Density-matrix bounds for 1,2-dioxetane (C₂H₄O₂) as its C–O bonds stretch, (6e, 6o)

The model geometry is C2v, with these bond lengths in Å: C1–C2 1.52; C1–O2, C2–O1 1.44; O1–O2 1.43; C1–H1, C1–H2, C2–H3, C2–H4 1.09. Angle: H1–C1–C2 117°. Dihedrals: H1–C1–C2–O1 −113°, O2–C1–C2–O1 0°. From there C1–O2 and C2–O1 are set to r = 1.3, 1.44, 1.6, 1.7, 1.9, 2 and 2.2 Å, with the other exactly given coordinates fixed. At each point H is the Coulomb Hamiltonian of 6 electrons in the 6 natural orbitals of a ¹A₁ CASSCF/6-31G solution, with 13 inner orbitals (5 a₁, 2 a₂, 2 b₁, 4 b₂) kept full. This finite model is defined by its integrals in double precision, and its lower bounds say nothing about the continuum.

Orbitals at 1.44 Å (C2v labels; main atomic weights):
1 (a₁): mixed; O 2p 63%, C 2p 34%
2 (b₂): mixed; O 2p 64%, C 2p 28%
3 (a₁): σ(O1–O2); O 2p 97%
4 (b₂): σ*(O1–O2); O 2p 88%, O 2s 9%
5 (a₁): σ*(C–O); C 2p 46%, O 2p 27%
6 (b₂): σ*(C–O); C 2p 46%, O 2p 28%

E(r) is H's lowest singlet eigenvalue, in millihartree (mEh) from −227.519 hartree. The correlation energy will mean its depth below the restricted Hartree–Fock solution of H that is reached from Φ, the closed-shell determinant of these orbitals with most weight in that state. How do the lower bounds hold up along this path, and do MP2 or coupled cluster fall below them?

Energy bounds are rounded outwards (lower ones down, upper ones up), and MP2, CCSD and CCSD(T) energies towards E. The bounds' gaps, and the percentages that follow, come from the printed numbers.

⟨H⟩ is linear in the one- and two-electron density matrices (the moments), so its minimum under conditions that every state obeys is a lower bound, here certified in interval arithmetic. The minimizing moments are called the optimum. With annihilators a, occupations n = a†a and their total N, ⟨B†B⟩ ≥ 0 for any linear combination B of monomials aa (D), a†a† (Q) or a†a (G). For aaa (T1) or a†aa (T2), the three-electron terms cancel in ⟨B†B + BB†⟩ ≥ 0. The moments are spin-invariant, and obey the sum rules ⟨X(N − 6)⟩ = ⟨XS_z⟩ = 0 for X = 1 or a†a.

Full CI gives the trial state Ψ (¹A₁), which is numerically exact, so the gaps below are the lower bounds' own slack.
r | natural occupations | weight of Φ | correlation energy | E ≤
1.3 Å | 1.98 1.98 1.93 0.07 0.02 0.02 | 0.95 | 102 | −57.891
1.44 Å | 1.97 1.96 1.93 0.07 0.03 0.03 | 0.93 | 116 | −116.806
1.6 Å | 1.95 1.94 1.92 0.07 0.06 0.05 | 0.91 | 135 | −119.207
1.7 Å | 1.94 1.92 1.91 0.08 0.08 0.07 | 0.89 | 149 | −104.586
1.9 Å | 1.92 1.89 1.83 0.17 0.11 0.08 | 0.83 | 183 | −62.566
2 Å | 1.92 1.86 1.74 0.26 0.14 0.08 | 0.77 | 204 | −41.438
2.2 Å | 1.91 1.81 1.04 0.96 0.19 0.09 | 0.42 | 277 | −17.41

Lower bounds, with each gap as a share of the correlation energy:
r | DQ | DQG | DQG+T1 | DQG+T1+T2
1.3 Å | −288 (226%) | −62.87 (4.9%) | −59.385 (1.5%) | −58.130 (0.23%)
1.44 Å | −421 (262%) | −123.08 (5.4%) | −118.96 (1.9%) | −117.258 (0.39%)
1.6 Å | −661 (401%) | −127.26 (6.0%) | −122.43 (2.4%) | −120.020 (0.60%)
1.7 Å | −779 (453%) | −114.00 (6.3%) | −108.65 (2.7%) | −105.666 (0.72%)
1.9 Å | −907 (461%) | −75.92 (7.3%) | −68.71 (3.4%) | −64.083 (0.83%)
2 Å | −937 (439%) | −57.63 (7.9%) | −48.75 (3.6%) | −43.086 (0.81%)
2.2 Å | −950 (337%) | −36.67 (7.0%) | −25.33 (2.9%) | −19.51 (0.76%)
mean seconds | 0.02 | 0.04 | 0.08 | 0.4

Next is the DQG optimum, uncertified. An eigenvalue is the least value of a condition's mean square over B with coefficients of norm 1 (– if above −10⁻⁵).
r | DQG gap | largest difference from Ψ's occupations | T1 eigenvalue | T2 eigenvalue | gap closed by T1
1.3 Å | 4.979 | 0.0034 | −0.0034 | −0.0060 | 70%
1.44 Å | 6.274 | 0.0050 | −0.0050 | −0.0084 | 66%
1.6 Å | 8.053 | 0.0079 | −0.0071 | −0.012 | 60%
1.7 Å | 9.414 | 0.012 | −0.0083 | −0.015 | 57%
1.9 Å | 13.354 | 0.033 | −0.013 | −0.021 | 54%
2 Å | 16.192 | 0.051 | −0.015 | −0.024 | 55%
2.2 Å | 19.26 | 0.024 | −0.024 | −0.035 | 59%

At 1.44 Å, Ψ has the leading weights |222000⟩ 0.934, |220200⟩ 0.029, |112011⟩ 0.012 (digits are occupations of that point's natural orbitals, in order). The DQG optimum violates T1, for example on orbitals 2 [mixed], 3 [σ(O1–O2)], 4 [σ*(O1–O2)] and 5 [σ*(C–O)]. Take B₁ = a₅↑a₃↓a₃↑ and B₂ = a₄↑a₃↑a₂↓ (braces are anticommutators).
rounded mean of | Ψ | DQG
{B₁†, B₁} = n₃↑n₃↓n₅↑ + (1−n₃↑)(1−n₃↓)(1−n₅↑) = 1 − n₃↑ − n₃↓ − n₅↑ + n₃↑n₃↓ + n₃↑n₅↑ + n₃↓n₅↑ | 0.0420 | 0.0401
{B₂†, B₂} = n₂↓n₃↑n₄↑ + (1−n₂↓)(1−n₃↑)(1−n₄↑) | 0.0013 | 0.0002
{B₁†, B₂} = −[n₃↑ + (1−n₃↑)]a†₃↓a†₅↑a₄↑a₂↓ = −a†₃↓a†₅↑a₄↑a₂↓ | −0.0048 | −0.0089
In the last column the cross term's size exceeds the Cauchy–Schwarz limit √(0.0401×0.0002) = 0.0028. For B = B₁ + 3B₂, ⟨B†B + BB†⟩ = 0.0401 + 9×0.0002 − 6×0.0089 = −0.0115, against 0.0249 in Ψ. Alone, this 2×2 block gives E ≥ −122.97, closing 1.8% of the gap.

That optimum also violates T2, for example on orbitals 2 [mixed], 3 [σ(O1–O2)], 4 [σ*(O1–O2)] and 5 [σ*(C–O)]. Take B₁ = a†₄↓a₅↑a₄↑ and B₂ = a†₂↓a₄↑a₃↑.
rounded mean of | Ψ | DQG
{B₁†, B₁} = n₄↑(1−n₄↓)n₅↑ + (1−n₄↑)n₄↓(1−n₅↑) = n₄↓ − n₄↑n₄↓ + n₄↑n₅↑ − n₄↓n₅↑ | 0.0037 | 0.0020
{B₂†, B₂} = (1−n₂↓)n₃↑n₄↑ + n₂↓(1−n₃↑)(1−n₄↑) | 0.0007 | 0.0003
{B₁†, B₂} = −[n₄↑ + (1−n₄↑)]a†₂↓a†₅↑a₄↓a₃↑ = −a†₂↓a†₅↑a₄↓a₃↑ | 0.0006 | 0.0033
In the last column the cross term's size exceeds the Cauchy–Schwarz limit √(0.0020×0.0003) = 0.0008. For B = B₁ − B₂, ⟨B†B + BB†⟩ = 0.0020 + 0.0003 − 2×0.0033 = −0.0043, against 0.0032 in Ψ. Alone, this 2×2 block gives E ≥ −123.01, closing 1.1% of the gap.

At 2.2 Å, where the DQG gap is largest in mEh, Ψ has the leading weights |222000⟩ 0.419, |220200⟩ 0.384, |211110⟩ 0.110. The DQG optimum violates T2, for example on orbitals 1 [σ(O1–O2)], 5 [σ*(C–O)] and 6 [σ*(O1–O2)]. Take B₁ = a†₅↓a₆↑a₁↓ and B₂ = a†₅↑a₆↑a₁↑.
rounded mean of | Ψ | DQG
{B₁†, B₁} = n₁↓(1−n₅↓)n₆↑ + (1−n₁↓)n₅↓(1−n₆↑) = n₅↓ − n₁↓n₅↓ + n₁↓n₆↑ − n₅↓n₆↑ | 0.005 | 0.002
{B₂†, B₂} = n₁↑(1−n₅↑)n₆↑ + (1−n₁↑)n₅↑(1−n₆↑) | 0.005 | −0.003
{B₁†, B₂} = −[n₆↑ + (1−n₆↑)]a†₁↓a†₅↑a₅↓a₁↑ = −a†₁↓a†₅↑a₅↓a₁↑ | −0.002 | −0.013
The last column's −0.003 for B₂ is already impossible, and the cross term makes it worse. For B = B₁ + B₂, ⟨B†B + BB†⟩ = 0.002 − 0.003 − 2×0.013 = −0.027, against 0.006 in Ψ. Alone, this 2×2 block gives E ≥ −36.21, closing 2.4% of the gap.

That optimum also violates T1, for example on orbitals 1 [σ(O1–O2)], 5 [σ*(C–O)] and 6 [σ*(O1–O2)]. Take B₁ = a₆↑a₅↑a₁↓ and B₂ = a₆↑a₅↓a₁↑.
rounded mean of | Ψ | DQG
{B₁†, B₁} = n₁↓n₅↑n₆↑ + (1−n₁↓)(1−n₅↑)(1−n₆↑) = 1 − n₁↓ − n₅↑ − n₆↑ + n₁↓n₅↑ + n₁↓n₆↑ + n₅↑n₆↑ | 0.005 | 0.001
{B₂†, B₂} = n₁↑n₅↓n₆↑ + (1−n₁↑)(1−n₅↓)(1−n₆↑) | 0.004 | −0.004
{B₁†, B₂} = [n₆↑ + (1−n₆↑)]a†₁↓a†₅↑a₅↓a₁↑ = a†₁↓a†₅↑a₅↓a₁↑ | 0.002 | 0.013
The last column's −0.004 for B₂ is already impossible, and the cross term makes it worse. For B = B₁ − B₂, ⟨B†B + BB†⟩ = 0.001 − 0.004 − 2×0.013 = −0.029, against 0.005 in Ψ. Alone, this 2×2 block gives E ≥ −36.30, closing 1.9% of the gap.

MP2, CCSD (iterated from the CISD amplitudes) and CCSD(T) are floating-point values for the same H, on the restricted Hartree–Fock solution that Φ relaxes to. A value below a lower bound is marked with the first rung that shows it. A ? means that the printed bounds do not decide. Unmarked values lie above E.
r | HOMO–LUMO gap (hartree) | MP2 | CCSD | CCSD(T)
1.3 Å | 1.01 | −34.1 | −57.37 | −57.60
1.44 Å | 1.01 | −89.6 | −116.04 | −116.35
1.6 Å | 0.87 | −86.3 | −118.04 | −118.49
1.7 Å | 0.73 | −67.1 | −103.07 | −103.67
1.9 Å | 0.52 | −12.6 | −60.1 | −61.31
2 Å | 0.43 | 17.7 | −38.4 | −40.38
2.2 Å | 0.29 | 83.1 | −17.86 ? | −31.9 < DQG+T1
CCSD(T) is below this H's exact energy at 2.2 Å, by at least −19.51 − (−31.9) = 12.39 mEh (4.5% of the correlation energy).

One point's lower bound and another's upper bound enclose E(2.2 Å) − E(1.6 Å), which the trial energies put at 101.797.
conditions | at least | at most | width over that
DQG | −36.67 − (−119.207) = 82.537 | −17.41 − (−127.26) = 109.85 | 27%
DQG+T1 | −25.33 − (−119.207) = 93.877 | −17.41 − (−122.43) = 105.02 | 11%
DQG+T1+T2 | −19.51 − (−119.207) = 99.697 | −17.41 − (−120.020) = 102.61 | 2.9%
DQG+T1 proves that 1.6 Å is the lowest of these points in this orbital space, whereas DQG cannot rule out 1.44 Å. That order need not hold for the real molecule.